Ten pairs in 20 evenly spaced levels, with constant pairing

A grain has 20 twofold levels at ε₁, …, ε₂₀ = 0, 1, …, 19. With b_i† creating a pair in level i and n_i = b_i†b_i = 0 or 1, H = Σ 2ε_i n_i − Σ G_ij b_i†b_j, where G_ij = 0.3 for all i and j. Bound the lowest energy E of 20 electrons that are all paired (184,756 states).

Bounds are rounded outwards (lower ones down, upper ones up). Gaps come from the printed numbers.

The best single filling of ten levels gives E ≤ 90 − 3 = 87. Second-order perturbation theory lowers that by 0.3²/2 + 0.3²/4 + 0.3²/4 + 0.3²/6 + … (100 terms) ≈ 0.602, to 86.398, which the bounds below show to be over E. ⟨H⟩ is linear in the positive matrix P_ij = ⟨b_i†b_j⟩ of trace 10, and a single pair's energies are ≥ −0.58, 1.57, 3.62, 5.64, …, so E ≥ 10·(−0.58) = −5.80. Yang's cap of 10·11/20 = 11/2 on P's eigenvalues gives E ≥ (11/2)·(−0.58) + (9/2)·1.57 ≥ 3.87.

Projected BCS gives E ≤ 85.979 and diagonalization gives E ≤ 85.896, a gain of 1.104 on the single filling, and gaps are shares of that. Minimizing ⟨H⟩ under more and more conditions that every state obeys (⪰ 0 marks a Gram matrix) gives lower bounds:
(1) P ⪰ 0, ⟨n_i⟩ ≤ 1 and Σ⟨n_i⟩ = 10 (210 moments, 60 ms): E ≥ 51.488, gap 3117%. This optimum has |P(1,2)| = 1.00, above √((1 − ⟨n₁⟩)(1 − ⟨n₂⟩)) = √((1 − 1.00)(1 − 1.00)), which (2) forbids.
(2) Holes, ⟨b_i b_j†⟩ ⪰ 0 (210 moments, 70 ms): E ≥ 85.777, gap 11%.
(3) Positive density matrices for all 190 sets of two levels (400 moments, 0.5 s): E ≥ 85.777, no gain to these digits.
(4) ⟨n_i n_j⟩ ⪰ 0 and Σ_j ⟨n_i n_j⟩ = 10⟨n_i⟩ (400 moments, 0.6 s): E ≥ 85.843, gap 4.8%.
(5) The 40 matrices ⟨m b_i†b_j + (1 − m) b_j b_i†⟩ ⪰ 0, with m = n_k or 1 − n_k and i, j ≠ k (400 moments, 1 s): E ≥ 85.843, no gain to these digits.
At (5), dropping (2) gives 85.808, (3) gives 85.777 and (4) gives 85.801.

Some of the moments at some of these optima (uncertified), beside the trial states':
optimum | (1) | (2) | (4) | projected BCS | diagonalization
⟨n₁⟩ | 1.00 | 1.00 | 1.00 | 1.00 | 1.00
⟨n₇⟩ | 1.00 | 0.98 | 0.98 | 0.98 | 0.98
⟨n₈⟩ | 1.00 | 0.96 | 0.97 | 0.98 | 0.97
⟨n₉⟩ | 0.90 | 0.92 | 0.95 | 0.96 | 0.95
⟨n₁₀⟩ | 0.39 | 0.82 | 0.86 | 0.91 | 0.87
⟨n₁₁⟩ | 0.21 | 0.18 | 0.14 | 0.09 | 0.13
⟨n₁₂⟩ | 0.14 | 0.08 | 0.05 | 0.04 | 0.05
⟨n₁₃⟩ | 0.09 | 0.04 | 0.03 | 0.02 | 0.03
⟨n₁₄⟩ | 0.07 | 0.02 | 0.02 | 0.02 | 0.02
⟨n₂₀⟩ | 0.02 | 0.004 | 0.004 | 0.003 | 0.003
P(10,1) | 0.62 | 0.03 | 0.02 | 0.02 | 0.02
P(10,9) | 0.59 | 0.12 | 0.08 | 0.06 | 0.07
P(10,11) | 0.29 | 0.33 | 0.29 | 0.19 | 0.25
P(10,12) | 0.23 | 0.20 | 0.15 | 0.13 | 0.15
P(10,20) | 0.09 | 0.04 | 0.03 | 0.04 | 0.03
P's top eigenvalue | 10.00 | 1.53 | 1.38 | 1.30 | 1.34

So E is 85.843 to 85.896, with the lower bound from step (4), whose own certificate isn't printed. Other sectors are bounded by separate runs of step (5) and of the trial states. With levels 10 and 11 blocked by single electrons (energy 9 + 10) and nine pairs in the rest, the total is 87.755 to 87.763. Breaking that pair changes the energy by 1.859 to 1.920, against 1 without interaction. With levels 9 and 11 blocked by single electrons (energy 8 + 10) and nine pairs in the rest, the total is 88.708 to 88.718. Breaking that pair changes the energy by 2.812 to 2.875, against 2 without interaction.